Thermal magnetization of the spin-½ Heisenberg ferromagnet in a field on the martini lattice at T = 12

The infinite martini lattice has sites A, B, C and D in each cell (x,y). The bonds are A–B, A–C, A–D(0,−1), B–C, B–D(−1,0), C–D and their translates, where a bare letter means cell 0. Each site has Pauli matrices σ = (X, Y, Z), and H is the sum of −σᵢ·σⱼ over bonds and −Zᵢ over sites. Bound ⟨Z₁⟩, where spin 1 is on A, in any equilibrium state at temperature T = 12 that has all of H's symmetries.

Bounds are rounded outwards (lower ones down, upper ones up), unless marked "about". Gaps come from the printed numbers.

In equilibrium no local operator a can lower the free energy, which gives the energy–entropy balance ⟨a†[H,a]⟩/T ≥ ⟨a†a⟩ ln(⟨a†a⟩/⟨aa†⟩). The right side is convex, and so at least its tangent (1 + t)⟨a†a⟩ − c⟨aa†⟩ whenever c ≥ eᵗ.

Number the nearby sites 2 = B, 3 = C, 4 = D(0,−1), 5 = D(−1,0). Then [H, X₁] = 2iZ₁Y₂ − 2iY₁Z₂ + 2iZ₁Y₃ − 2iY₁Z₃ + 2iZ₁Y₄ − 2iY₁Z₄ − 2iY₁ and [H, Z₁] = 2iY₁X₂ − 2iX₁Y₂ + 2iY₁X₃ − 2iX₁Y₃ + 2iY₁X₄ − 2iX₁Y₄, and so on. Symmetry, with complex conjugation, reduces the averages needed below to m₁ = ⟨Z₁⟩, m₂ = ⟨X₁X₂⟩, m₃ = ⟨Z₁Z₂⟩, m₄ = ⟨X₁X₄⟩, m₅ = ⟨Z₁Z₄⟩, m₆ = ⟨Z₄⟩, m₇ = ⟨X₁X₂Z₄⟩, m₈ = ⟨Z₁X₂X₄⟩ and m₉ = ⟨Z₂Z₄⟩. Each inequality is scaled to whole numbers.

For a lower bound:
a = X₂ + iY₂ + X₁ + iY₁ has ⟨a†a⟩ = 4 − 4m₁ + 4m₂, ⟨aa†⟩ = 4 + 4m₁ + 4m₂ and ⟨a†[H,a]⟩ = −8 + 8m₃ + 8m₄ + 8m₅ − 8m₆ − 8m₇ + 8m₈, and with t = 1/4, c = 9/7 gives −11 + 213m₁ + 3m₂ + 14m₃ + 14m₄ + 14m₅ − 14m₆ − 14m₇ + 14m₈ ≥ 0.
a = X₂ + iY₂ − X₁ − iY₁ has ⟨a†a⟩ = 4 − 4m₁ − 4m₂, ⟨aa†⟩ = 4 + 4m₁ − 4m₂ and ⟨a†[H,a]⟩ = −8 − 16m₁ + 32m₂ + 24m₃ + 8m₄ + 8m₅ − 8m₆ + 8m₇ − 8m₈, and with t = 1/4, c = 9/7 gives −11 + 185m₁ + 53m₂ + 42m₃ + 14m₄ + 14m₅ − 14m₆ + 14m₇ − 14m₈ ≥ 0.
a = X₂ − X₁ + iY₁Z₂ − iZ₁Y₂ has ⟨a†a⟩ = 4 + 4m₃, ⟨aa†⟩ = 4 − 8m₂ − 4m₃ and ⟨a†[H,a]⟩ = 16 + 16m₁ + 16m₂ + 32m₃ + 16m₄ + 8m₅ + 8m₉, and with t = 1/2, c = 5/3 gives 3 + 2m₁ − 18m₂ − 15m₃ + 2m₄ + m₅ + m₉ ≥ 0.
The positive operator (1 − X₁X₄)(1 − Y₁Y₄) gives 1 − 2m₄ − m₅ ≥ 0.
The positive operator (1 + Z₄)(1 − Z₁) gives 1 − m₁ − m₅ + m₆ ≥ 0.
Added with weights 1, 1, 3, 17, 14, these make 18 + 390m₁ + 2m₂ + 11m₃ − 14m₆ + 3m₉ ≥ 0. As no m exceeds 1 in size, m₁ ≥ −8/65, about −0.123.

For an upper bound:
a = X₂ − iY₂ + X₁ − iY₁ has ⟨a†a⟩ = 4 + 4m₁ + 4m₂, ⟨aa†⟩ = 4 − 4m₁ + 4m₂ and ⟨a†[H,a]⟩ = 8 + 16m₁ + 16m₂ + 8m₃ + 8m₄ + 8m₅ + 8m₆ + 8m₇ − 8m₈, and with t = 1/2, c = 5/3 gives 2 − 17m₁ + 3m₂ + m₃ + m₄ + m₅ + m₆ + m₇ − m₈ ≥ 0.
a = X₂ − iY₂ − X₁ + iY₁ has ⟨a†a⟩ = 4 + 4m₁ − 4m₂, ⟨aa†⟩ = 4 − 4m₁ − 4m₂ and ⟨a†[H,a]⟩ = 8 + 32m₁ + 16m₂ + 24m₃ + 8m₄ + 8m₅ + 8m₆ − 8m₇ + 8m₈, and with t = 1/2, c = 5/3 gives 2 − 15m₁ + m₂ + 3m₃ + m₄ + m₅ + m₆ − m₇ + m₈ ≥ 0.
a = X₂ − X₁ + iY₁Z₂ − iZ₁Y₂ has ⟨a†a⟩ = 4 + 4m₃, ⟨aa†⟩ = 4 − 8m₂ − 4m₃ and ⟨a†[H,a]⟩ = 16 + 16m₁ + 16m₂ + 32m₃ + 16m₄ + 8m₅ + 8m₉, and with t = 1/2, c = 5/3 gives 3 + 2m₁ − 18m₂ − 15m₃ + 2m₄ + m₅ + m₉ ≥ 0.
The positive operator (1 − X₁X₄)(1 − Y₁Y₄) gives 1 − 2m₄ − m₅ ≥ 0.
The positive operator (1 − Z₄)(1 + Z₁) gives 1 + m₁ − m₅ − m₆ ≥ 0.
Added with weights 4, 4, 1, 5, 4, these make 28 − 122m₁ − 2m₂ + m₃ + 4m₆ + m₉ ≥ 0. As no m exceeds 1 in size, m₁ ≤ 18/61, about 0.295.

Imposing this for every a on k connected sites, at 12 equally spaced t up to ±0.55, with stationarity and positive density matrices on k + 1 sites, is a semidefinite program. Gaps are relative to the last interval's midpoint, 0.105.
k | shapes of k sites | unknown averages | m₁ ≥ | m₁ ≤ | gap | time
1 | 2 | 6 | −0.166 | 0.325 | 468% | 0.2 s
2 | 2 | 19 | 0.053 | 0.152 | 94% | 0.3 s
3 | 3 | 94 | 0.083 | 0.126 | 41% | 5 s

At k = 3, the range is [−1.000, 1.000] without the balance inequalities, [0.079, 0.181] with only the negative t, [0.072, 0.127] with only the positive t, and [0.083, 0.129] with four t up to ±0.45. Leaving out stationarity changes neither end by as much as 0.001. At other temperatures, with the t spaced to suit, it is [0.021, 0.024] at T = 48, [0.042, 0.052] at T = 24, [0.153, 0.340] at T = 6 and [0.248, 0.724] at T = 3.